Cutting a C₁₃H₁₁ cation with two hexagons into fragments: lower bounds in the Hubbard model

The neutral parent is C₁₃H₁₁, with the SMILES [CH2]c1ccc2cccc(C=C)c2c1. Its 13 carbons, numbered in that order, have one π orbital each, and the 14 bonds are 1–2–…–11, 12–13, 2–13, 5–12 and 9–12. The Hamiltonian is H = −t Σ hᵢⱼ + U Σ nᵢ↑nᵢ↓, where hᵢⱼ = Σσ (c†ᵢσ cⱼσ + h.c.) hops along a bond. Here t = 1 and U = 4, so energies are in units of t.

We bound E₀, the lowest energy of this finite lattice model with 12 π electrons, using interacting pieces of at most six atoms.

Bounds are rounded outwards (lower ones down, upper ones up), unless marked “about”. Gaps and percentages come from the printed numbers.

From above, the best determinant found, which breaks spin symmetry with |n↑ − n↓| up to 0.89, gives −7.320 and a matrix-product state of bond dimension 200 gives E₀ ≤ −9.148, with a hopping energy of −13.8. For a lower bound, put xᵢ = nᵢ − 1 and qᵢ = xᵢ²/2. Since Σxᵢ = −1, the on-site terms equal 4Σqᵢ − 2, and any multiple μ(Σxᵢ + 1) can be subtracted. If H is cut into pieces, E₀ is at least the sum of their lowest eigenvalues, each taken over all electron numbers N and spins S (Anderson's bound).

Start with the bonds. Each term is shared equally among those of the 14 pieces that contain it. Here μ = −2.4, which leaves a constant of 0.4. Like pieces share a row.

piece | how many | N, S | energy ≥
−h₁₂ + 4q₁ + (4/3)q₂ + 2.4x₁ + 0.8x₂ | 1 | 1, 1/2 | −1.276
−h₂₃ + (4/3)q₂ + 2q₃ + 0.8x₂ + 1.2x₃ | 7 | 2, 0 | −1.350
−h₃₄ + 2(q₃ + q₄) + 1.2(x₃ + x₄) | 3 | 2, 0 | −1.237
−h₅,₁₂ + (4/3)(q₅ + q₁₂) + 0.8(x₅ + x₁₂) | 2 | 2, 0 | −1.442
−h₁₀,₁₁ + 2q₁₀ + 4q₁₁ + 1.2x₁₀ + 2.4x₁₁ | 1 | 1, 1/2 | −1.305

So E₀ ≥ 0.4 − 1.276 − 7×1.350 − 3×1.237 − 2×1.442 − 1.305 = −18.226. The pieces' ground states disagree: ⟨q₁₀⟩ is 0.158 in {9, 10} but 0.225 in {10, 11} (the trial state has 0.110). Moving a little of a term to the piece where it contributes the higher energy raises the sum.

The next table tunes the shares, then adds a free-electron piece that spans the whole graph (its minimum is −Σ|one-electron levels|), and then lets overlapping pieces trade terms Sᵢ·Sⱼ, xᵢxⱼ and longer hops that cancel in the sum. Each entry has its own tuned μ. A piece that lies inside a larger one is dropped. A linking piece is a bond that those rings miss, with its neighbours if that makes at most six.

pieces | how many | atoms in each | equal | tuned | free piece | trades | gap/hopping energy | seconds
bonds | 14 | 2 | −18.18 | −17.99 | −14.05 | −14.05 | 36% | 3.2
stars (an atom and its neighbours) | 11 | 3–4 | −11.75 | −10.87 | −10.87 | −10.78 | 12% | 6.0
connected triples | 19 | 3 | −12.98 | −12.24 | −11.93 | −11.65 | 18% | 7.7
hexagons with linking pieces | 4 | 4–6 | −10.83 | −10.38 | −10.38 | −10.19 | 7.6% | 15
connected sets of four | 29 | 4 | −12.72 | −10.62 | −10.62 | −10.42 | 9.2% | 32
bonds with all their neighbours | 12 | 4–6 | −11.61 | −10.27 | −10.27 | −10.06 | 6.6% | 38

For the bonds with all their neighbours, the three steps remove 54%, 0% and 9% of the equal shares' gap. Without the free piece, the tuned bonds do worse than simply dropping U, which gives about −16.89.

Here is a whole certificate on the hexagons with linking pieces, with the shares from the column “tuned” rounded. Here μ = −1.2, which leaves a constant of −0.8. A piece's slack is its mean in the trial state less its bound.

piece | copies | N, S | energy ≥ | slack
−h₁₂ − 0.6h₂₃ − 0.5h₂,₁₃ + 4q₁ + 3q₂ + 0.6q₃ + 0.2q₁₃ + 1.2x₁ + 0.8x₂ + 0.2x₃ + 0.1x₁₃ | 1 | 3, 1/2 | −1.453 | 0.147
−0.4h₂₃ − 0.5h₂,₁₃ − (h₃₄ + h₄₅ + h₁₂,₁₃) − 0.6h₅,₁₂ + q₂ + 3.4q₃ + 4q₄ + 2.2(q₅ + q₁₂) + 3.8q₁₃ + 0.4(x₂ + x₅) + x₃ + 1.2x₄ + 0.6x₁₂ + 1.1x₁₃ | 1 | 6, 0 | −3.094 | 0.523
−(h₅₆ + h₆₇ + h₇₈) − 0.4(h₅,₁₂ + h₉,₁₂) − 0.6h₈₉ + 1.8q₅ + 4(q₆ + q₇) + 3.4q₈ + 1.3q₉ + 1.2q₁₂ + 0.8x₅ + 1.2(x₆ + x₇) + 1.1x₈ + 0.6x₉ + 0.4x₁₂ | 1 | 5, 1/2 | −3.067 | 0.358
−0.4h₈₉ − (h₉,₁₀ + h₁₀,₁₁) − 0.6h₉,₁₂ + 0.6(q₈ + q₁₂) + 2.7q₉ + 4(q₁₀ + q₁₁) + 0.1x₈ + 0.6x₉ + 1.2(x₁₀ + x₁₁) + 0.2x₁₂ | 1 | 4, 0 | −2.040 | 0.278

So E₀ ≥ −0.8 − 1.453 − 3.094 − 3.067 − 2.040 = −10.454. The slacks add up to 1.306, which is this certificate's gap, and 40% of that lies in the piece on {2, 3, 4, 5, 12, 13}. The best entry in the table of all the cuts gives −10.06 ≤ E₀ ≤ −9.148.